Ground-state bootstrap of coupled anharmonic modes

On the whole of ℝ², with ħ = 1, H = ½(p_x² + p_y²) + V and
  V = 0.25x⁴ − y² + y⁴ + 0.5x²y².
Bound the ground energy E₀ on both sides.

Bounds, including derived ones, are rounded outwards (lower ones down, upper ones up). Widths and growth factors come from the printed numbers, and keep two significant digits.

The ground state is invariant under y → −y and x → −x. The partial derivatives of V are
  V_x = x³ + xy²
  V_y = x²y + 4y³ − 2y
Stationarity, ⟨[H, O]⟩ = 0, gives
  O = xp_x: ⟨p_x²⟩ = ⟨x⁴⟩ + ⟨x²y²⟩
  O = yp_y: ⟨p_y²⟩ = ⟨x²y²⟩ + 4⟨y⁴⟩ − 2⟨y²⟩
So E₀ = ⟨ε⟩, with ε = 0.75x⁴ + 1.5x²y² + 3y⁴ − 2y².

Every state has ⟨O†O⟩ ≥ 0, and the ground state also has ⟨O†[H, O]⟩ ≥ 0, as O cannot lower its energy. For O = ∂_x + W, with a polynomial W, these are ⟨P⟩ ≥ 0 and ⟨N⟩ ≥ 0, where
  P = xV_x + W² − W_x, N = ½V_xx − 2WV_x + 0.5|∇W|², and likewise in the other variables.

From below:
  O = ∂_x + x: P₁ = x⁴ + x²y² + x² − 1
  O = ∂_y + 0.9y: P₂ = x²y² + 4y⁴ − 1.19y² − 0.9
  ε − 0.5P₁ − 0.5P₂ = 0.25x⁴ + 0.5x²y² + y⁴ − 0.5x² − 1.405y² + 0.95
This equals 0.41 + vᵀGv, where the positive pivots of G's Gaussian elimination show that it is a sum of squares:
  v = (y², x², 1), G = [1, 0.25, −0.7025; 0.25, 0.25, −0.25; −0.7025, −0.25, 0.54], pivots ≈ 1.0, 0.19, 0.017
Hence E₀ ≥ 0.41.

From above:
  O = ∂_x + 1.6x: N₃ = −3.2x⁴ − 3.2x²y² + 1.5x² + 0.5y² + 1.28
  O = ∂_y + 2.9y: N₄ = −5.8x²y² − 23.2y⁴ + 0.5x² + 17.6y² + 3.205
  −ε − 0.31N₃ − 0.14N₄ = 0.242x⁴ + 0.304x²y² + 0.248y⁴ − 0.535x² − 0.619y² − 0.8455
This equals −1.29 + vᵀGv:
  v = (y², x², 1), G = [0.248, 0.152, −0.3095; 0.152, 0.242, −0.2675; −0.3095, −0.2675, 0.4445], pivots ≈ 0.25, 0.15, 0.018
Hence E₀ ≤ 1.29.

From below:
  O = ∂_x + 0.81x + 0.25x³ + 0.23xy²: P₅ = 0.0625x⁶ + 0.115x⁴y² + 0.0529x²y⁴ + 1.405x⁴ + 1.3726x²y² − 0.0939x² − 0.23y² − 0.81
  O = ∂_x + 0.81x + 0.26x³ + 0.21xy²: N₆ = −0.52x⁶ − 0.94x⁴y² − 0.42x²y⁴ − 1.3158x⁴ − 1.368x²y² + 0.02205y⁴ + 2.1318x² + 0.6701y² + 0.32805
  O = ∂_y + 0.51y + 0.21x²y + 0.75y³: P₇ = 0.0441x⁴y² + 0.315x²y⁴ + 0.5625y⁶ + 1.2142x²y² + 4.765y⁴ − 0.21x² − 3.9899y² − 0.51
  O = ∂_y + 0.5y + 0.24x²y + 0.75y³: N₈ = −0.48x⁴y² − 3.42x²y⁴ − 6y⁶ + 0.0288x⁴ + 0.6152x²y² + 1.53125y⁴ + 0.62x² + 9.125y² − 0.875
  ε − 0.598P₅ − 0.072N₆ − 0.612P₇ − 0.0578N₈ = 0.000065x⁶ − 0.0003352x⁴y² + 0.0035018x²y⁴ + 0.00255y⁶ + 0.00288296x⁴ − 0.00096776x²y² − 0.00627385y⁴ − 0.0046534x² + 0.0036866y² + 0.8234554
This equals 0.821 + Σ vᵀGv:
  v = (y², x², 1), G = [0.00032615, 0.00044612, −0.0004067; 0.00044612, 0.00288296, −0.0023267; −0.0004067, −0.0023267, 0.0024554], pivots ≈ 3.3×10⁻⁴, 0.0023, 5.7×10⁻⁴
  v = (xy², x³), G = [0.0022018, −0.0003226; −0.0003226, 0.000065], pivots ≈ 0.0022, 1.8×10⁻⁵
  v = (y³, x²y, y), G = [0.00255, 0.00065, −0.0033; 0.00065, 0.00031, −0.00093; −0.0033, −0.00093, 0.0045], pivots ≈ 0.0026, 1.4×10⁻⁴, 1.7×10⁻⁴
Hence E₀ ≥ 0.821.

Give weight 1 to x and y and weight 2 to each momentum. Both conditions, for all O up to a total weight, and stationarity, for products of two such O, form a semidefinite program in the moments. Its least and greatest ⟨H⟩ bound E₀, and its duals are checked exactly. The width between the bounds is relative to the zero-point energy, E₀ − min V ≈ 1.09.

constraints | free moments | lower | upper | width | seconds
⟨V⟩ with position moments only | 5 | −0.2501 | none | — | 0.03
weight 2, without ⟨O†[H, O]⟩ ≥ 0 | 5 | 0.428 | none | — | 0.03
weight 2 (8 operators) | 5 | 0.428 | 1.270 | 0.77 | 0.07
weight 3 (16 operators) | 10 | 0.8299 | 0.914 | 0.077 | 0.09
weight 4 (30 operators) | 16 | 0.836562 | 0.83881 | 0.0021 | 0.1
weight 5 (50 operators) | 25 | 0.83660505 | 0.8366118 | 6.2×10⁻⁶ | 0.2
weight 6 (80 operators) | 35 | 0.83660521 | 0.83660528 | 6.4×10⁻⁸ | 0.7

Trial states give E₀ ≤ 0.8389 (Hartree product) and E₀ ≤ 0.83660522 (44 oscillator states a variable). The bootstrap's upper bound passes the first at weight 4.

With constraints left out at weight 4, each bound's distance from the opposite end of the best interval, [0.83660521, 0.83660522], grows by the factor in brackets:

restriction | lower | upper
momenta appear in no product | 0.823 (×310) | 1.270 (×200)
no product of two momenta | 0.83622 (×8.9) | 0.8390 (×1.1)
no O above weight 2 mixes variables | 0.8315 (×120) | 0.856 (×8.8)
⟨O†O⟩ only to weight 3 | 0.8302 (×150) | 0.872 (×16)
no O of weight 4 acts on x | 0.8353 (×30) | 0.866 (×13)

The same constraints bound other means. The further columns are uncertified.

mean of | certified at weight 4 | a loose optimum at weight 2, without ⟨O†[H, O]⟩ ≥ 0 | Hartree product state
x² | [0.4137, 0.4150] | 0.4864 | 0.41
y² | [0.3555, 0.3594] | 0.57 | 0.36
x²y² | [0.1386, 0.1408] | 0.28 | 0.15
x⁴ | [0.4729, 0.4747] | 0.2366 | 0.47
p_x² | [0.61302, 0.61387] | 0.51 | 0.62

The loose optimum has ⟨x⁴⟩/⟨x²⟩² = 1.00, as if |x| took a single value, while the true ratio is in [2.745, 2.774]. O = x − 0.05x³ − 0.03xy² has zero mean, ⟨O[H, O]⟩ ≤ 0.4336 and ⟨O²⟩ ≥ 0.3606, so E₁ − E₀ ≤ 1.203 (diagonalization gives 1.199). The harmonic approximation min V + ½Σω, with min V ≈ −0.25 and ω ≈ 0.71, 2, gives 1.105, which is provably too high.